Lower bounds from spin-reflection positivity for an acyclic C₁₁H₁₃ radical in the Pariser–Parr–Pople model

The molecule is C₁₁H₁₃, with the SMILES [CH2]C(C=CC(=C)C=C)=CC=C. Its 11 carbons, numbered in that order, have one π orbital each, and the 10 bonds are 1–2–3–4–5–6, 7–8, 9–10–11, 2–9 and 5–7. The Hamiltonian is H = −t Σ hᵢⱼ + U Σ nᵢ↑nᵢ↓ + Σ Vᵢⱼ(nᵢ − 1)(nⱼ − 1), where hᵢⱼ = Σσ (c†ᵢσ cⱼσ + h.c.) hops along a bond. Here t = 2.4 eV and U = 11.26 eV. The geometry is idealized as flat, with bonds of 1.4 Å and 120° angles; 9–2–3–4, 3–2–9–10, 2–3–4–5, 3–4–5–7, 4–5–7–8 and 2–9–10–11 are trans. The last sum has each pair of atoms once. At r Å apart, Vᵢⱼ is Ohno's form U/√(1 + (Ur/14.4)²) rounded to 0.01 eV, which at the shortest distances gives 7.59 eV at 1.40 Å, 5.25 eV at 2.425 Å and 4.68 eV at 2.80 Å.

E(M) is the lowest energy of this finite lattice model with 11 π electrons and Sᶻ = M, that is, with total spin at least M. We certify these energies and the spin gap.

Bounds are rounded outwards (lower ones down, upper ones up), unless marked ≈. Differences and percentages come from the printed numbers.

Atoms 1, 3, 5, 8, 9 and 11 form one sublattice, against five in the other, and we start from half the difference, M = 1/2. Exchange particles and holes for the down spins, with a sign on one sublattice. A state becomes a 462×462 matrix W, indexed by the occupations a of six up electrons and b of six down holes. H acts as L(W) = TW + WT + D∘W, where T is the spinless hopping, ∘ multiplies entries, and D(a, b) = ½Σᵢⱼ Vᵢⱼ(aᵢ − bᵢ)(aⱼ − bⱼ) with Vᵢᵢ = 11.26 eV. Moving one electron from atom 1 to 2 costs D = 11.26 − 7.59 = 3.67 eV. The matrix V has no eigenvalue below 1.90 eV, so the cross term −a·Vb is minus a Gram matrix.

Replacing a Hermitian W by |W| can't raise that term and changes no other, so some lowest state has W₀ ⪰ 0 (Lieb). If W ≻ 0 and L(W) ⪰ eW, then E(1/2) tr(W₀W) = tr(W₀L(W)) ≥ e tr(W₀W). This matrix form of Barta's bound needs only 462×462 factorizations for 213,444 amplitudes. The Hückel levels are ±4.978, ±4.325, ±2.993, ±2.004, ±1.068 and 0 eV. W = 1 has L(W) = 2T, so the lowest six give e ≈ 2×(−15.368) = −30.736 eV. The best determinant found gives −20.16411 eV and a converged Lanczos vector −21.67502 eV. Errors below are measured from the latter, as shares of the correlation energy between the two, 1.51091 eV.

The matrix exp(−βT) is a projected spin-density-wave state, and multiplying its entries by exp(−gD), a Jastrow factor, keeps it positive (β and g are in 1/eV). With tr W² = 1 and δ = 10⁻⁷ added to the diagonal, the largest e and the Rayleigh quotient bracket E(1/2) (a dash is below −100):

β | g = 0 | g = 0.02 | g = 0.05 | g = 0.07 | g = 0.1
0.3 | [−28.9, −19.2] | [−24.0, −19.0] | [−23.5, −18.4] | [−23.8, −17.9] | [−24.3, −17.1]
0.5 | [–, −20.3] | [−66, −20.5] | [−25.0, −20.6] | [−22.55, −20.5] | [−23.1, −20.1]
0.7 | [–, −20.2] | [–, −20.71] | [−40, −21.10] | [−24.6, −21.18] | [−23.0, −21.04]
1.5 | [–, −19.7] | [–, −20.3] | [−68, −21.06] | [−48, −21.33] | [−35, −21.47]
3 | [–, −19.5] | [–, −20.2] | [−82, −20.96] | [−65, −21.26] | [−54, −21.44]
10 | [–, −19.4] | [–, −20.1] | [–, −20.94] | [–, −21.24] | [–, −21.43]

The best lower bound here, at β = 0.5 and g = 0.07, errs by 58%, and the best upper bound, at β = 1.5 and g = 0.1, by 14%. The latter state's own lower bound is worse than that of W = 1. Lanczos vectors grown from W = 1 needn't be positive, so δ is tuned for their lower bounds.

steps | least eigenvalue of W | δ | E(1/2) ≥ | error | E(1/2) ≤ | error
4 | −0.04 | 0.1 | −25.64 | 262% | −17.571 | 272%
8 | −0.01 | 0.1 | −23.10 | 94% | −21.092 | 39%
12 | −0.02 | 0.3 | −25.76 | 270% | −21.579 | 6.4%
16 | −0.004 | 0.03 | −26.47 | 317% | −21.6666 | 0.56%
24 | −10⁻⁴ | 0.001 | −23.77 | 139% | −21.67488 | 0.0093%
32 | −10⁻⁵ | 10⁻⁴ | −21.82 | 9.6% | −21.67501 | 0.00066%

After 109 Lanczos steps, W's eigenvalues begin 0.904, 0.219, 0.193, 0.150 and 0.144, and 14 of the 462 are below 10⁻⁷. With δ = 10⁻⁹ it proves −21.67503 ≤ E(1/2) ≤ −21.67502 eV, in 3.4 s. Other sectors go the same way.

M | size of W | free electrons | E(M) ≥ | E(M) ≤ | E(M) − E(M − 1)
1/2 | 462 | −30.736 | −21.6751 | −21.6750 | –
3/2 | 330 | −28.600 | −20.0521 | −20.0520 | [1.6229, 1.6231]
5/2 | 165 | −24.592 | −17.2322 | −17.2321 | [2.8198, 2.8200]
7/2 | 55 | −18.606 | −12.9541 | −12.9540 | [4.2780, 4.2782]
9/2 | 11 | −9.956 | −6.6870 | −6.6869 | [6.2670, 6.2672]
11/2 | 1 | 0.000 | 0.0000 | 0.0000 | [6.6869, 6.6870]

So the ground state is a doublet, and the lowest state of higher spin is 1.6229 to 1.6231 eV above it, against 2.136 eV for free electrons.